Quantum Max Cut on a 3-regular graph with 14 vertices and 21 edges

On 14 qubits, hᵢⱼ = (1 − SWAPᵢⱼ)/2 projects on a singlet. Bound the top eigenvalue λ of Σ hᵢⱼ over the 21 edges 1–2, 1–3, 1–6, 2–3, 2–5, 3–4, 4–5, 4–7, 5–6, 6–7, 7–8, 8–9, 8–11, 9–10, 9–14, 10–11, 10–13, 11–12, 12–13, 12–14, 13–14.

Bounds are rounded outwards (lower ones down, upper ones up). Percentages come from the printed bounds, and the share of λ that the matching achieves is rounded down.

Any state's score bounds λ from below. A maximum cut, {1,3,5,7,9,11,13} | {2,4,6,8,10,12,14}, misses 1–3, 12–14, and scores 19/2 as a product state. Singlets on the matching 1–6, 2–5, 3–4, 7–8, 9–14, 10–13, 11–12 leave 1/4 on the other edges, and score 7 + 14/4 = 10.5.

From above, a star of d edges has Σh ≤ (d+1)/2, so the positive parts of 2⟨h⟩ − 1 form a fractional matching. Its dual, yᵢ + yⱼ ≥ 1 with y = 1/2 on every vertex, gives λ ≤ (21 + 7)/2 = 14.

Squares of Hermitian operators are nonnegative, and expand by h² = h and {hᵢⱼ, hᵢₖ} = (hᵢⱼ + hᵢₖ − hⱼₖ)/2. Images are under the 8 symmetries generated by (9 11)(12 14), (1 3)(4 6) and (1 12)(2 13)(3 14)(4 9)(5 10)(6 11)(7 8).
  (7 − 5h₂,₅ − 2(h₄,₅ + h₅,₆))² = 49 − 35h₂,₅ − 17(h₄,₅ + h₅,₆) − 5(h₂,₄ + h₂,₆) − 2h₄,₆, weight 23, 2 images
  (10 − 7h₁,₆ − 3h₅,₆ − 4h₆,₇)² = 100 − 66.5h₁,₆ − 34.5h₅,₆ − 44h₆,₇ − 10.5h₁,₅ − 14h₁,₇ − 6h₅,₇, weight 12, 4 images
  (8 − 3(h₄,₇ + h₆,₇) − 5h₇,₈)² = 64 − 27(h₄,₇ + h₆,₇) − 40h₇,₈ − 4.5h₄,₆ − 7.5(h₄,₈ + h₆,₈), weight 10, 2 images
  (3 − 2(h₁,₂ + h₁,₃ + h₂,₃))² = 9 − 6(h₁,₂ + h₁,₃ + h₂,₃), weight 134, 2 images
The weighted sum is ≥ 0, with constant 2×23×49 + 4×12×100 + 2×10×64 + 2×134×9 = 10746. Dropping non-edges, each coefficient of −h should reach 804:
  1–2, 2–3, 12–13, 13–14: 134×6 = 804
  1–3, 12–14: 134×6 = 804
  1–6, 3–4, 9–14, 11–12: 12×66.5 = 798, short by 6 each
  2–5, 10–13: 23×35 = 805
  4–5, 5–6, 9–10, 10–11: 23×17 + 12×34.5 = 805
  4–7, 6–7, 8–9, 8–11: 12×44 + 10×27 = 798, short by 6 each
  7–8: 2×10×40 = 800, short by 4
Since h ≤ 1, λ ≤ (10746 + 52)/804 < 13.4304.

Diagonalization certifies 12.50334 ≤ λ ≤ 12.50335. Measured from the lower end, the stars are 12% off and these squares 7.4%. At level k of a hierarchy, a semidefinite program finds the best sum of squares of degree-k polynomials in Paulis or swaps:
  Pauli level 1 (28 moments): λ ≤ 18.0774, 45% off
  swap level 1 (618 moments, 0.2 s): λ ≤ 12.6741, 1.4% off
  Pauli level 2 (618 moments, 0.6 s): λ ≤ 12.5476, 0.35% off
  swap level 1 plus products of two edges (2205 moments, 7 s): λ ≤ 12.50348, 0.0011% off

Uncertified ⟨h⟩ at swap level 1 (in brackets, the top eigenstate), for one edge of each symmetry class: 0.58 (0.62) on 1–2, 0.23 (0.11) on 1–3, 0.76 (0.78) on 1–6, 0.73 (0.69) on 2–5, 0.60 (0.61) on 4–5, 0.57 (0.52) on 4–7, 0.74 (0.75) on 7–8. The relaxation puts 7.590 on the 21 pairs within {1…7}, where a total spin ≥ 1/2 allows (7 − 1)(7 + 3)/8 = 7.5. That constraint with its symmetry images gives 12.6085, closing 38% of the gap.

Total spin 7 scores 0. For each lower total spin S, the top eigenvalue, and its bound from swap level 1 with ⟨hS²⟩ = S(S+1)⟨h⟩ imposed:
  S = 6, irrep [13,1], dimension 14 − 1 = 13: x/2 ≈ 2.840, where x⁴ − 13x³ + 55x² − 78x + 10 = 0; bound 2.970
  S = 5, irrep [12,2], dimension 91 − 14 = 77: 5.532; bound 5.811
  S = 4, irrep [11,3], dimension 364 − 91 = 273: 7.735; bound 8.242
  S = 3, irrep [10,4], dimension 1001 − 364 = 637: 9.693; bound 10.150
  S = 2, irrep [9,5], dimension 2002 − 1001 = 1001: 11.022; bound 11.549
  S = 1, irrep [8,6], dimension 3003 − 2002 = 1001: 12.151; bound 12.441
  S = 0, irrep [7,7], dimension 3432 − 3003 = 429: 12.503; bound 12.673
Only S = 0 has a bound reaching λ.

By the printed squares alone, the matching achieves 10.5/13.4304 ≥ 78.1% of λ.